The Hartree–Fock weight in NaCN, from energy moments

NaCN is linear, in the order Na–C–N along z. It has Na–C = 2.23 Å and C–N = 1.17 Å. Ĥ is the Coulomb Hamiltonian of 10 electrons (14 more are frozen) in 9 orbitals: 6σ² 7σ² 8σ² 2π⁴ of Hartree–Fock (RHF) in cc-pVDZ, and the span of their 4 most occupied MP2 natural virtuals. Its rounded integrals define a finite-basis problem, not the continuum one. Energies are in mEh, with totals counted from E(RHF) = −254.182 Eh. The Fock levels are 6σ −1104 (58% on N), 7σ −525 (62% on N), 8σ −400 (50% on C), 2π −367 (55% on N), 3π 423 (54% on C), 9σ 620 and 10σ 1248 (56% on C). Percentages are uncertified weights of orbitals on atoms and, below, of vectors in excitations i → a of the RHF determinant (only the largest are listed).

ψ is the lowest of 1436 ¹A₁ states (in C₂v), with energy E₀. Bound w = |⟨Φ|ψ⟩|², for the RHF determinant Φ, from its Lanczos coefficients a_k (diagonal) and b_k, which encode its energy moments, and a sharp floor under the second level. Bounds are rounded outwards. Widths are taken from the printed bounds; other table entries, intermediate steps and diagnostics use unrounded values.

As exceptions, (V/D)², the share of the variance and the share of the slack come from the printed numbers.

The second ¹A₁ level (96% 2π → 3π), rounded down, is β = 273. A verified Cholesky factorization of Ĥ − β plus a rank-one term proves that only ψ lies below it (this step needs the whole matrix, and is not timed below). So w is Φ's whole weight below 273. These are the heaviest excitations in ψ, each with the norm V and mean energy D of its part of ĤΦ, and the first-order weight (V/D)² (all uncertified):
excitation | coupling V | energy D | (V/D)² | weight in ψ
2π² → 3π² | 315 | 1334 | 0.056 | 0.042
8σ 2π → 3π 10σ | 224 | 2072 | 0.012 | 0.0055
6σ 2π → 3π 10σ | 219 | 2631 | 0.0069 | 0.0046
7σ 2π → 3π 9σ | 151 | 1672 | 0.0082 | 0.0045
7σ² → 3π² | 90 | 1158 | 0.0060 | 0.0041

Their V² make up 78% of the variance, b₁² = 542.28². With a₁ = 0, Cantelli's inequality gives w ≥ 273²/(273² + 542.28²) ≈ 0.202. Next, a₂ = 2469.30, so the Ritz values are 1234.65 ∓ √(1234.65² + 542.28²) = −113.84 and 2583.14. As E₀ is below the first, averaging (Ĥ − 2583.14)² in Φ gives w ≤ (542.28² + 2583.14²)/2696.98² ≈ 0.958 (Gauss). For the other side, the pivots of the Lanczos matrix minus β start from d₁ = −273, with d₂ = 2469.30 − 273 + 542.28²/273 = 3273.5. Closing the chain with a* = β + b₂²/d₂ = 273 + 1141.16²/3273.5 = 670.8 makes β an eigenvalue, with the levels −233.1, 273 and 3100.2 (Gauss–Radau) and the lowest eigenvector (1, −0.4298, 0.5426). No spectrum with these moments has less weight below β (Chebyshev–Markov–Stieltjes), so w ≥ 1/(1 + 0.4298² + 0.5426²) ≈ 0.676.

Repeating this for 10 steps (18 ms to find a_k and b_k), the lowest levels also enclose E₀ (Lehmann, Ritz). The last column uses the uncertified w = 0.92611:
k | a_k | b_k | d_k | a* | E₀ ≥ | E₀ ≤ | w ≥ | w ≤ | width/(1 − w)
1 | 0 | 542 | −273 | −804 | −1077.2 | 0 | 0.202 | 1 | 11
2 | 2469 | 1141 | 3273 | 671 | −233.1 | −113.8 | 0.676 | 0.958 | 3.8
3 | 3578 | 1705 | 2908 | 1272 | −157.9 | −130.7 | 0.849 | 0.941 | 1.2
4 | 4138 | 2127 | 2865 | 1852 | −144.0 | −135.1 | 0.896 | 0.933 | 0.50
5 | 5314 | 2468 | 3462 | 2032 | −139.7 | −136.6 | 0.914 | 0.930 | 0.22
6 | 5702 | 2614 | 3669 | 2135 | −138.2 | −137.1 | 0.9217 | 0.9276 | 0.080
7 | 5220 | 2329 | 3085 | 2032 | −137.70 | −137.30 | 0.9244 | 0.9269 | 0.034
8 | 4489 | 2035 | 2457 | 1959 | −137.55 | −137.39 | 0.9254 | 0.9265 | 0.015
9 | 4231 | 1808 | 2272 | 1711 | −137.486 | −137.433 | 0.92581 | 0.92622 | 0.0055
10 | 4169 | 1648 | 2457 | 1378 | −137.462 | −137.446 | 0.92599 | 0.92614 | 0.0020

At k = 3, 84% of the slack is in the lower bound, whose spectrum puts 0.11 at 273. The true second level has no weight, and the heaviest excited levels have 0.0072 at 550 (92% 2π² → 3π²), 0.015 at 1041 (35% 2π² → 3π²) and 0.0038 at 1208 (45% 8σ² → 9σ²), uncertified. Lowering β to 68 or −55 would leave w ≥ 0.678 or 0.256. Knowing E₀ = −137.45 would give Eckart's w ≥ 273/410.45 ≈ 0.665, and Gordon's w ≤ 1/(1 + (137.45/542.28)²) ≈ 0.940, and then [0.887, 0.931] at k = 2, [0.916, 0.928] at k = 3 and [0.9228, 0.9267] at k = 4.

Varying C–N, with new orbitals each time:
C–N | b₁ | a₂ | b₂ | β | w ≥ (Cantelli) | w at k = 2 | w later | heaviest excitation
1.00 Å | 507 | 2679 | 1184 | 439 | 0.428 | [0.815, 0.968] | [0.9431, 0.9477] at k = 5 | 2.9% 2π² → 3π²
1.17 Å | 542 | 2469 | 1141 | 273 | 0.202 | [0.676, 0.958] | [0.9244, 0.9269] at k = 7 | 4.2% 2π² → 3π²
1.40 Å | 567 | 2104 | 1076 | 107 | 0.034 | [0.410, 0.941] | [0.8824, 0.8850] at k = 9 | 6.9% 2π² → 3π²
1.60 Å | 587 | 1889 | 1076 | −3 | none | [0.179, 0.925] | [0.8273, 0.8303] at k = 11 | 10% 2π² → 3π²
1.90 Å | 602 | 1678 | 1102 | −122 | none | [0.017, 0.907] | [0.6793, 0.6830] at k = 14 | 17% 2π² → 3π²

So w falls at each step from 1.00 Å to 1.90 Å.